Magnetization steps of spins 1 on a triangulated polyhedron with 16 vertices

All 16 sites have spin s = 1. H = Σ J Sᵢ·Sⱼ over 42 bonds:
J = 1 on the path 1–2–…–16, 1–3, 1–8, 1–14, 2–5, 2–13, 2–14, 3–5, 3–7, 3–8, 4–6, 4–7, 5–11, 5–13, 6–9, 6–10, 6–11, 7–9, 8–14, 8–16, 9–12, 9–16, 10–12, 11–13, 12–15, 12–16, 13–15, 14–16
Bound the lowest energy E(S) of each total spin. With M the total Sᶻ, which M are provably the ground state's in H − hM?

Bounds on E(S) are rounded outwards (lower ones down, upper ones up), and the largest ε is rounded up. Gaps come from the printed bounds.

The polarized state has E(16) = 42×1 = 42. A magnon Σ uᵢS⁻ᵢ lowers this by ε if εuᵢ = Σⱼ J sⱼ(uᵢ − uⱼ). Here Σⱼ J sⱼ is 4 on {1,4,10,15}, 5 on {2,7,11,16} and 6 on {3,5,6,8,9,12,13,14}, which leads to ε(ε − 3)(ε − 5)(ε − 6)(ε − 7)(ε − 8)(ε² − 11ε + 26)(ε⁴ − 22ε³ + 171ε² − 542ε + 554)² = 0. The largest ε is the top root of ε⁴ − 22ε³ + 171ε² − 542ε + 554, just under 8.2395 (2-fold). With each spin split into 2s spins 1/2, magnons are bosons whose hard cores and SᶻSᶻ repulsion (J > 0) only raise the energy, so E(16 − k) ≥ 42 − 8.2395k, and ε is the saturation field.

For S = 8, split H − 5M into solvable pieces and their symmetry images, whose minima add up to a lower bound. S(A) sums the spins on the sites A, and a ⊗ b → c gives the sizes of two spins and of their sum. M′ is a piece's own M:
  0.25 S₁·S₂ − 0.5M′ is least at 1 ⊗ 1 → 1: 0.25×(−1) − 0.5×1 = −0.75; likewise S₄·S₇, S₁₀·S₁₁ and S₁₅·S₁₆
  0.125 S₃·S(1,2,4,7) − 0.5M′ is least at 1 ⊗ 4 → 3: 0.125×(−5) − 0.5×3 = −2.125; likewise S₆·S(4,7,10,11), S₁₂·S(10,11,15,16) and S₁₄·S(1,2,15,16)
  0.1875 S(1,2,3)² − 0.75M′ is least at spin 1: 0.1875×2 − 0.75×1 = −0.375 [8 images]
  0.25 S(1,3,8)² − M′ is least at spin 1: 0.25×2 − 1×1 = −0.5 [8 images]
  0.25 S(2,3,5)² − 0.5M′ is least at spin 0: 0.25×0 − 0.5×0 = 0 [8 images]
  0.25 S(2,5,13)² − M′ is least at spin 1: 0.25×2 − 1×1 = −0.5; likewise S(5,11,13)², S(7,8,9)² and S(8,9,16)²
Bonds in several pieces get their full J: 2×0.375 + 0.25 = 1 on 1–2; 0.5 + 0.375 + 0.125 = 1 on 1–3, 2–3; 2×0.5 = 1 on 1–8, 2–5, 3–5, 5–13 (and bonds equivalent by symmetry). The pieces' fields total 2×1 + 2×0.75 + 3×0.5 = 5 on 1, 3, 4, 6, 10, 12, 14, 15; 1 + 2×0.75 + 5×0.5 = 5 on 2, 7, 11, 16; 4×1 + 2×0.5 = 5 on 5, 8, 9, 13. Subtract the squares' s(s+1) terms, 39. The sum is −4×0.75 − 4×2.125 − 8×0.375 − 8×0.5 − 4×0.5 − 39 = −59.5, so at M = S, E(S) ≥ −59.5 + 5S.

A moment bound minimizes ⟨H⟩ requiring only ⟨O†O⟩ ≥ 0 for spin polynomials O of a given degree, and that S² acts as S(S+1) in the moments used. From degree 2 it also uses two facts about a sector's lowest state: ⟨[H, Sᵢ·Sⱼ×Sₖ]⟩ = 0, and ⟨[O, [H, O]]⟩ ≥ 0 for O = Σ c Sᵢ·Sⱼ. At S = 8 the sizes are 23 (<0.1 s) and 1031 (4 s) moments. Certified bounds on E(S), with the pieces retuned for each S:
S | multiplets | magnons ≥ | pieces ≥ | degree 1 ≥ | degree 2 ≥ | trial ≤
15 | 15 | 33.760 | 33.022 | 15.352 | 33.337 | 33.761
14 | 120 | 25.521 | 24.045 | 7.852 | 25.273 | 25.908
13 | 664 | 17.281 | 15.176 | 0.852 | 17.788 | 18.688
12 | 2820 | 9.042 | 6.352 | −5.648 | 10.864 | 11.850
11 | 9708 | 0.802 | −0.824 | −11.648 | 4.483 | 5.555
10 | 28,000 | −7.437 | −7.500 | −17.081 | −1.366 | −0.369
9 | 69,120 | −15.677 | −13.500 | −21.707 | −6.680 | −5.843
8 | 148,122 | −23.916 | −19.500 | −25.556 | −11.414 | −10.861
7 | 278,070 | −32.156 | −24.000 | −28.734 | −15.408 | −14.462
6 | 459,576 | −40.395 | −28.000 | −31.428 | −18.693 | −17.797
5 | 669,240 | −48.635 | −32.000 | −33.654 | −21.357 | −20.156
4 | 854,880 | −56.874 | −35.500 | −35.415 | −23.463 | −22.213
3 | 945,504 | −65.114 | −37.500 | −36.714 | −25.050 | −23.670
2 | 877,320 | −73.353 | −39.000 | −37.553 | −26.137 | −24.815
1 | 625,992 | −81.593 | −40.500 | −37.928 | −26.739 | −25.474
0 | 227,475 | −89.832 | −42.000 | −37.671 | −26.862 | −25.693

Relative to the spectrum's width, about 42 + 25.693 = 67.693, the worst gaps to the trial energies are 95% for magnons (at S = 0), 24% for pieces (at S = 0), 27% for degree 1 (at S = 15) and 2.0% for degree 2 (at S = 3).

M = S is lowest wherever its trial energy − hS is below the lower bound − hS′ of every other spin S′. That proves no step below saturation.